Weighted cluster bounds for the Hubbard model on a two-dimensional net with triangles, 8-rings and four sites per cell at n = 1

Spin-½ electrons move on an infinite two-dimensional lattice with sites A, B, C and D in each cell. Each cell's bonds, with the far end's cell offset in brackets, are of four types:
  α: A–D, A–C(1,1)
  β: B–C, B–D
  γ: C–D
  δ: A–A(1,0)
Coordination numbers are 4 for A, 2 for B, and 3 for C and D.

  H = −Σ_bonds t T_ij + Σ_sites U d_i,

with T_ij = Σ_σ (c†_iσ c_jσ + h.c.), n_i = n_i↑ + n_i↓ and d_i = n_i↑ n_i↓. Here t = 1 and U = 12. There is n = 1 electron per site, and e is the ground-state energy per site. How well do clusters of 2 to 8 sites, and stars, bound e from below?

Bounds are rounded outwards (lower ones down, upper ones up), and levels are rounded down unless marked “about”. Unless stated otherwise, gaps and percentages come from the printed numbers.

Single bonds. Sharing each site's terms equally among its bonds writes H − μ Σ n_i, with μ = 6, as a sum of two-site operators h.
  α, 2 per cell (1 = A, 2 = D): h = −T_12 + 3 d_1 + 4 d_2 − 1.5 n_1 − 2 n_2. With N = 0 to 4 electrons the lowest levels are 0, −1.75 − 0.25√17 ≥ −2.7808, −1.75 − 0.25√113 ≥ −4.4076, −1.75 − 0.25√17 ≥ −2.7808 and 0.
  β, 2 per cell (1 = B, 2 = C): h = −T_12 + 6 d_1 + 4 d_2 − 3 n_1 − 2 n_2. The levels are 0, −2.5 − 0.5√5 ≥ −3.6181, −2.5 − 0.5√41 ≥ −5.7016, −2.5 − 0.5√5 ≥ −3.6181 and 0.
  γ, 1 per cell (1 = C, 2 = D): h = −T_12 + 4(d_1 + d_2) − 2(n_1 + n_2). The levels are 0, −3, −2 − 2√2 ≥ −4.8285, −3 and 0.
  δ, 1 per cell (1 = A, 2 = A): h = −T_12 + 3(d_1 + d_2) − 1.5(n_1 + n_2). The levels are 0, −2.5, −4, −2.5 and 0.
A cell has ⟨Σ n_i⟩ = 4, so e ≥ [2 × (−4.4076) + 2 × (−5.7016) − 4.8285 − 4 + 6 × 4]/4 ≥ −1.2618.

Stars. Give each site its own terms, with μ = 6, and half of each of its bonds. Its neighbours then enter through a single orbital 2, with hopping ½√(Σt²).
  A: Σt² = 4 × 1², so h = −T_12 + 12 d_1 − 6 n_1, with lowest levels 0, −3 − √10 ≥ −6.1623, −3 − √13 ≥ −6.6056, −3 − √10 ≥ −6.1623 and 0 for N = 0 to 4.
  B: Σt² = 2 × 1², so h = −√0.5 T_12 + 12 d_1 − 6 n_1, with lowest levels 0, −3 − 0.5√38 ≥ −6.0823, −3 − √11 ≥ −6.3167, −3 − 0.5√38 ≥ −6.0823 and 0 for N = 0 to 4.
  C and D: Σt² = 3 × 1², so h = −√0.75 T_12 + 12 d_1 − 6 n_1, with lowest levels 0, −3 − 0.5√39 ≥ −6.1225, −3 − 2√3 ≥ −6.4642, −3 − 0.5√39 ≥ −6.1225 and 0 for N = 0 to 4.
So e ≥ [−6.6056 − 6.3167 + 2 × (−6.4642) + 6 × 4]/4 ≥ −0.4627.

Upper bounds come from trial states. Uncorrelated sites, filled at random so as to minimize just the on-site terms, have energy 0. A Hartree–Fock state (local spins up to 0.49, a net spin of 0.04 per site) gives e ≤ −0.2133. Separate strips holding 17/18 of the bonds, in matrix-product states of bond dimension 120, give e ≤ −0.2520. A gap is the distance from a lower bound to −0.2520, relative to the energy 0.2520 gained over the uncorrelated sites.

Anderson's clusters. Averaging a ground state over the lattice's symmetries keeps its energy and gives equivalent terms equal means. The equivalent sites are C ~ D. So if a cluster operator h has the same total coefficient, for each type of term, as one cell of H − μ Σ n_i, then 4e − 4μ = ⟨h⟩, which is at least the lowest level λ of h over all sectors of particle number and Sᶻ. Each bound has its own best μ, and a cluster's means refer to a mixture of the lowest states of h with the right density. Several clusters (I, II, …) may share h, and then their λ add. In equal sharing, each of them counts once for every symmetric copy that it has per cell. The table gives the lower bound on e when each total is shared equally, and when the shares are optimized. Sites are named by position, so B10 is site B of cell (1,0).
row | sites | shape | bonds | largest sector | equal weights | optimized | gap | seconds
(a) | B00 C00 D00; A00 D00 A10 | triangle; path | 2β 1γ; 1α 1δ | 9 | −0.6405 | −0.5647 | 124% | 0.1
(b) | A00 B00 C00 D00; A00 B00 D00 A10 | triangle, one dangling site; path | 1α 2β 1γ; 1α 1β 1δ | 36 | −0.5842 | −0.4459 | 77% | 0.3
(c) | A00 B00 C00 D00; A00 D00 A10 C11 | triangle, one dangling site; star | 1α 2β 1γ; 2α 1δ | 36 | −0.5291 | −0.3966 | 57% | 0.2
(d) | A00 B00 C00 D00 A10 | triangle, two dangling sites | 1α 2β 1γ 1δ | 100 | −0.5534 | −0.4003 | 59% | 0.2
(e) | A00 B00 C00 D00 A10 D10 | triangle, three dangling sites | 2α 2β 1γ 1δ | 400 | −0.4764 | −0.3918 | 55% | 0.6
(f) | A00 A01 A11 B11 C11 D11 | triangle, three dangling sites | 2α 2β 1γ 1δ | 400 | −0.4904 | −0.3963 | 57% | 0.6
(g) | A00 B00 C00 D00 A10 B10 D10 | triangle, four dangling sites | 2α 3β 1γ 1δ | 1225 | −0.4711 | −0.3908 | 55% | 3
(h) | A00 A10 B10 C10 D10 A20 C21 | triangle, four dangling sites | 2α 2β 1γ 2δ | 1225 | −0.4260 | −0.3000 | 19% | 3
(i) | A00 B00 C00 D00 A10 B10 C10 D10 | two triangles | 2α 4β 2γ 1δ | 4900 | −0.4814 | −0.3859 | 53% | 11
(j) | A00 A01 A11 B11 C11 D11 A21 C22 | triangle, five dangling sites | 3α 2β 1γ 2δ | 4900 | −0.4080 | −0.2954 | 17% | 14
With equal weights (d) and (i) each lose to some smaller cluster. Optimized, (c) with 4 sites beats every equal-weight row. At equal size, optimized (j) beats (i) despite having fewer bonds.

Number the sites as listed, from 1. Row (a) has bonds β 12 13, γ 23 in I and α 12, δ 13 in II. Its optimized weights, at μ = 5.74, round to
  h on I = −2(T_12 + T_13)/2 − T_23 + 12 d_1 + 12.56(d_2 + d_3)/2 − 5.74 n_1 − 6.36(n_2 + n_3)/2.
  h on II = −2 T_12 − T_13 + 12.13 d_1 − 0.13 d_3 + 11.44 d_2 − 5.8 n_1 + 0.06 n_3 − 5.12 n_2.
With 0, 1, 2, … electrons the lowest levels are about 0.00, −6.58, −11.09, −12.893, −10.44, −6.34, 0.36 on I; 0.00, −7.57, −12.331, −12.326, −12.318, −6.67, 1.72 on II. The proved minima give e ≥ [−12.8929 − 12.3309 + 5.74 × 4]/4 ≥ −0.5660. A separate certificate, not shown, has less rounded coefficients, and its own minima over all particle numbers give −0.5647.

Row (c) has bonds α 14, β 23 24, γ 34 in I and α 12 14, δ 13 in II. Its optimized weights, at μ = 6.4, round to
  h on I = −0.66 T_14 − 0.74 T_23 − 1.26 T_24 − T_34 − 0.07 d_1 + 12 d_2 + 2.95 d_3 + 17.62 d_4 + 0.05 n_1 − 6.4 n_2 − 1.77 n_3 − 8.94 n_4.
  h on II = −1.34(T_12 + T_14)/2 − T_13 + 11.04 d_1 + 1.03 d_3 + 3.43(d_2 + d_4)/2 − 5.73 n_1 − 0.72 n_3 − 2.09(n_2 + n_4)/2.
The levels are about 0.00, −9.68, −16.20, −17.771, −17.770, −17.762, −16.51, −10.85, −1.62 on I; 0.00, −6.09, −7.75, −8.69, −9.418, −9.09, −8.53, −7.26, −1.58 on II. The proved minima give e ≥ [−17.7707 − 9.4181 + 6.4 × 4]/4 = −0.3972. A separate certificate with less rounded coefficients gives −0.3966.

Row (e) has bonds α 14 56, β 23 24, γ 34, δ 15. Its optimized weights, at μ = 6.16, round to
  h = −1.73 T_14 − 0.27 T_56 − 0.6 T_23 − 1.4 T_24 − T_34 − T_15 + 7.94 d_1 + 4.06 d_5 + 12 d_2 + 0.15 d_3 + 23.65 d_4 + 0.2 d_6 − 4.05 n_1 − 2.11 n_5 − 6.16 n_2 − 0.22 n_3 − 11.99 n_4 − 0.11 n_6.
The levels are about 0.00, −12.74, −19.28, −23.69, −25.92, −26.08, −26.208, −26.212, −26.11, −24.10, −19.78, −13.66, −1.28. The proved minimum gives e ≥ [−26.2123 + 6.16 × 4]/4 ≥ −0.3931. A separate certificate with less rounded coefficients gives −0.3918.

Row (h) has bonds α 25 27, β 34 35, γ 45, δ 12 26. In its certificate, at μ = 6.13, h is the sum over rows of the coefficient times the average of the operators.
operators | equal share | mean at equal shares (uncertified) | optimized coefficient, rounded
T_ij on α bonds, total −2:
  T_25 | 1/2 | 0.74 | −1.43
  T_27 | 1/2 | 0.80 | −0.57
T_ij on β bonds, total −2:
  T_34 | 1/2 | 0.65 | −0.71
  T_35 | 1/2 | 0.07 | −1.29
d_i on A, total 12:
  d_1, d_6 | 2/3 | 0.01 | 0.28
  d_2 | 1/3 | 0.08 | 11.72
d_i on C and D, total 24:
  d_4 | 1/3 | 0.02 | 1
  d_5 | 1/3 | 0.05 | 21.83
  d_7 | 1/3 | 0.03 | 1.17
n_i on A, total −6.13:
  n_1, n_6 | 2/3 | 1.00 | −0.24
  n_2 | 1/3 | 1.00 | −5.89
n_i on C and D, total −12.26:
  n_4 | 1/3 | 0.99 | −0.59
  n_5 | 1/3 | 1.01 | −11.03
  n_7 | 1/3 | 1.00 | −0.64
The terms that leave no choice add −T_45 − (T_12 + T_26)/2 + 12 d_3 − 6.13 n_3.
The levels are about 0.00, −11.80, −18.55, −24.10, −24.93, −25.44, −25.62, −25.720, −25.717, −25.62, −25.15, −24.49, −19.03, −12.56, −1.04. The proved minimum gives e ≥ [−25.7203 + 6.13 × 4]/4 ≥ −0.3001. A separate certificate with less rounded coefficients gives −0.3000. Equal weights let ⟨T_34⟩ exceed ⟨T_35⟩ by 0.58, and the optimum brings both to about 0.35.

Reweighting (h) gains 0.1260, or 72% of its gap at equal weights. By the unrounded bounds of separate runs, reweighting only d_i gives 24% of that gain, only T_ij gives 6% and only n_i gives 1%. Reweighting all but d_i gives 6%, all but T_ij gives 73% and all but n_i gives 32%.

The gap 0.0480 of (h) splits among the terms of H by the difference of their uncertified means:
term | coefficient per site | mean in the bound | in the best trial state | part of the gap
T_ij on α bonds | −0.5 | 0.45367 | 0.41160 | 0.0210
T_ij on β bonds | −0.5 | 0.35295 | 0.41950 | −0.0333
T_ij on γ bonds | −0.25 | 0.32006 | 0.09383 | 0.0566
T_ij on δ bonds | −0.25 | 0.46934 | 0.20900 | 0.0651
d_i on A | 3 | 0.03780 | 0.02535 | −0.0374
d_i on B | 3 | 0.01629 | 0.01505 | −0.0037
d_i on C and D | 6 | 0.02307 | 0.01967 | −0.0204
These approximate parts add up to 0.0479.

Result: −0.2954 ≤ e ≤ −0.2520, a gap of 17%. The lower bound comes from row (j), by a separate certificate that is not shown. The best mean-field energy found, −0.2133, is too high by 0.0387 to 0.0821.